Is the ground state in a magnetic field rotationally symmetric?

A particle in the plane has H = −∇² − BL + B²r²/4 + v, with L its angular momentum, B = 10 and v = r⁴/4 − 8r². Let E(m) be its lowest energy with L = m. Without a field the ground state has m = 0. Prove or refute that it still has.

Bounds are rounded outwards (lower ones down, upper ones up). Differences and percentages come from the rounded numbers as printed.

For ψ = rᵐe^(imθ)f(r) with m ≥ 0, f is a radial function in 2m + 2 dimensions with V = v + B²r²/4 − mB, and E(−m) = E(m) + 2mB.

For m = 5, V = r⁴/4 + 17r² − 50. The state f = e^(−ar²/2) has ⟨rⁿ⁺²⟩/⟨rⁿ⟩ = (n + 12)/(2a), and kinetic energy 6a. So ⟨H⟩ = 6a + 21/(2a²) + 102/a − 50, which has a minimum near a = 4.22, and a = 4 gives E(5) ≤ 24 + 21/32 + 51/2 − 50 = 5/32 < 0.16.

For m = 0, V = r⁴/4 + 17r². For real W(r), integrating ‖ψ′ + Wψ‖² by parts gives H = A†A + U, with A = d/dr + W and U = V + div W − W², where div W = W′ + W/r (it is enough to treat ψ that vanish near r = 0). As A†A ≥ 0, E(0) ≥ inf U, and a number lies under U if the difference can be written with no negative term. With W = ar, U = r⁴/4 + (17 − a²)r² + 2a, and inf U is largest near a = 4.14. For W = 33r/8,
  div W = 33/4 and W² = 1089r²/64
  U = r⁴/4 − r²/64 + 33/4
  U − 206/25 = r⁴/4 − r²/64 + 1/100 = (1/4)(r² − 1/5)² + 27r²/320 ≥ 0
so E(0) ≥ 206/25 = 8.24.

So the claim is false. Uncertified, the levels for m = 0 to 5 are 8.275, 6.580, 4.913, 3.274, 1.663 and 0.080. The proved E(0) − E(5) ≥ 8.24 − 0.16 = 8.08 is 99% of the numerical difference.